Building the Kantorovich potential of three electrons on 6 sites of a Lieb lattice

A finite lattice model has three electrons, at most one per site. The sites are A (3,0), B (3,1), C (3,2), D (0,3), E (2,3), F (3,3):

        A
        B
        C
  D   E F

The Coulomb pair energy 36/r is rounded to w = 36, 25, 18, 16, 12, 11, 10, 8 at squared distances r² = 1, 2, 4, 5, 9, 10, 13, 18. The mean occupations are ρ = A 0.85, B 0.6, C 0.35, D 0.7, E 0.25, F 0.25. A plan is a mixture of configurations (lists of occupied sites) with these means, and V is the least mean repulsion of any plan. No quantum state with these occupations has less.

The pair energies are
   B  C  D  E  F
A 36 18  8 11 12
B    36 10 16 18
C       11 25 36
D          18 12
E             36

Given any potential u on the sites, call a configuration's repulsion minus its sum of u its net energy. If c is the lowest of the 20 net energies, averaging gives V ≥ c + Σ u_i ρ_i. Start from the potential of ρ less the one unit of charge nearest the site (its own first), rounded: u = A 34, B 44, C 36, D 19, E 29, F 27. The lowest is ACD, with c = 37 − 34 − 36 − 19 = −52, so V ≥ −52 + 95.2 = 43.2.

If every lowest configuration has at most k electrons in a set S, but ρ(S) > k, raising u on S by δ gains δ(ρ(S) − k), until a fuller configuration ties. Each step scans many sets for an S with a large gain. It lists the configurations that are lowest, then one that ties with them soonest and its present net energy.
1. S = AB has ρ = 1.45 but gets 1 from ACD. ABE has 2 there, at 63 − 34 − 44 − 29 = −44, so δ = 8. Now u = (42, 52, 36, 19, 29, 27), c = −60, V ≥ 46.8.
2. S = BDF has ρ = 1.55 but gets 1 from ABE, ACD. ABD has 2 there, at 54 − 42 − 52 − 19 = −59, so δ = 1. Now u = (42, 53, 36, 20, 29, 28), c = −61, V ≥ 47.35.
3. S = AF has ρ = 1.1 but gets 1 from ABD, ABE, ACD, BDF. ADF has 2 there, at 32 − 42 − 20 − 28 = −58, so δ = 3. Now u = (45, 53, 36, 20, 29, 31), c = −64, V ≥ 47.65.
4. S = ABCF has ρ = 2.05 but gets 2 from ABD, ABE, ACD, ADF, BDF. ABF has 3 there, at 66 − 45 − 53 − 31 = −63, so δ = 1. Now u = (46, 54, 37, 20, 29, 32), c = −66, V ≥ 47.7.

The lowest configurations can now be mixed into ρ, and such a plan attains the bound:
probability | configuration | repulsion | sum of u
0.35 | ACD | 18 + 8 + 11 = 37 | 103
0.25 | ABE | 36 + 11 + 16 = 63 | 129
0.15 | ABD | 36 + 8 + 10 = 54 | 120
0.15 | BDF | 10 + 18 + 12 = 40 | 106
0.05 | ABF | 36 + 12 + 18 = 66 | 132
0.05 | ADF | 8 + 12 + 12 = 32 | 98
Hence V = 0.35·37 + 0.25·63 + 0.15·54 + 0.15·40 + 0.05·66 + 0.05·32 = 47.7, which is 18.06 below the mean field, Σ_{i<j} w_ij ρ_i ρ_j ≈ 65.76. Relative to that 18.06, the gap was 25% initially, 5.0% after step 1, 1.9% after step 2 and 0.28% after step 3.

Other starting points would have given:
trial potential | u, rounded | lowest | V ≥ | gap
zero | 0, 0, 0, 0, 0, 0 | ADF | 32 | 87%
the Hartree potential Σ_{j≠i} w_ij ρ_j | 39, 59, 60, 24, 49, 51 | ACE, BDF | 37.35 | 57%
the Fermi–Amaldi potential, 2/3 of Σ_{j≠i} w_ij ρ_j | 26, 39, 40, 16, 33, 34 | BDF | 38.45 | 51%